Closed-form bounds for 4-vinylbiphenyl in the Hubbard model

The molecule is C₁₄H₁₂, with the SMILES C=Cc1ccc(-c2ccccc2)cc1. Its 14 carbons, numbered in that order, have one π orbital each, and the 15 bonds are 1–2–…–12, 13–14, 3–14, 6–13 and 7–12. The Hamiltonian is H = −t Σ hᵢⱼ + U Σ nᵢ↑nᵢ↓, where hᵢⱼ = Σσ (c†ᵢσ cⱼσ + h.c.) hops along a bond. Here t = 1 and U = 1, so energies are in units of t.

We bracket E₀, the lowest energy of this finite lattice model with 14 π electrons, from the bond graph and its spectrum. Working figures are rounded, while bounds come from interval arithmetic.

Bounds are rounded outwards (lower ones down, upper ones up), and working figures to the nearest. Gaps and percentages come from the printed bounds.

The graph is bipartite, with the seven atoms 1, 3, 5, 7, 9, 11 and 13 on one sublattice and seven on the other, so by Lieb's theorem the ground state has spin 0. Its adjacency matrix A has no zero eigenvalues, and the eigenvalues are ±x, where y = x² solves y⁷ − 15y⁶ + 86y⁵ − 242y⁴ + 361y³ − 287y² + 112y − 16 = 0. So x = 2.30725, 2, 1.53555, 1 (three times) and 0.56451. Dropping the repulsion gives E₀ ≥ −2Σx ≥ −18.815.

Langer and Mattis's bound splits H − 3.5 by spin, into two copies of Tσ + 0.25Σsᵢ(nᵢσ − ½), where Tσ is one spin's hopping and sᵢ = 2nᵢ,−σ − 1 = ±1 is conserved. With s the diagonal matrix of those signs, each is at least −½tr√(A² + 0.0625 − 0.25(As + sA)). Changing sign on one sublattice reverses only the last term, so by concavity it can be dropped:
E₀ ≥ 3.5 − tr√(A² + 0.0625) ≈ 3.5 − 2(2.3208 + 2.0156 + 1.5558 + 3×1.0308 + 0.6174) = −15.7040, and the certified bound is E₀ ≥ −15.704.

Counting closed walks avoids the eigenvalues. From tr A² = 30, Jensen's inequality gives E₀ ≥ 3.5 − 14√(15/7 + 0.0625) ≥ −17.291. The graph has 15 bonds, 19 two-bond paths, 24 three-bond paths, three three-armed stars and two 6-cycles, so tr A⁴ = 2×15 + 4×19 = 106 and tr A⁶ = 2×15 + 12×19 + 6×24 + 12×3 + 12×2 = 462. The Gauss rule with these moments of y = x² has nodes at the roots of 73y² − 411y + 328, 0.9626 and 4.6675, with weights 9.5402 and 4.4598. It can only overestimate √(y + 0.0625), whose fourth derivative is negative, so E₀ ≥ −15.859, which recovers 90% of the 1.587 that Jensen lost.

From above, the free determinant has double occupancy 1/4 on each atom, so E₀ ≤ 3.5 − 2Σx ≤ −15.314.

The free determinant Φ can also be mixed with Σ(nᵢ↑ − ½)(nᵢ↓ − ½)Φ. Φ's bond orders pᵢⱼ = (sign A)ᵢⱼ are 0.907 (1–2), 0.412 (2–3), 0.602 (3–4), 0.692 (4–5), 0.609 (5–6), 0.376 (6–7), 0.616 (7–8), 0.677 (8–9) and 0.660 (9–10) up to symmetry. Before rounding, they have Σp⁴ = 2.8751 over all pairs and Σp³ = 4.0833 over bonds. By Wick's theorem the new state has norm² v = (14 + 2×2.8751)/16 = 1.2344, and lies (18.8146 + 2×4.0833)/(4v) = 5.4644 above Φ. This two-state mixture has about −15.3146 + 2.7322 − √(2.7322² + v), and gives E₀ ≤ −15.531.

With the two-state mixture, −15.704 ≤ E₀ ≤ −15.531, a gap of 1.1% of that state's binding energy from separate atoms. The ground state is also a trial state at any other U′, with energy E₀ + (U′ − 1)D, where D = Σ⟨nᵢ↑nᵢ↓⟩. Langer and Mattis's bound is −17.164 at U′ = 0.5 and −13.291 at U′ = 2, so (−13.291 + 15.531)/1 ≤ D ≤ (−15.531 + 17.164)/0.5. The mean double occupancy D/14 therefore lies between 0.160 and 0.234.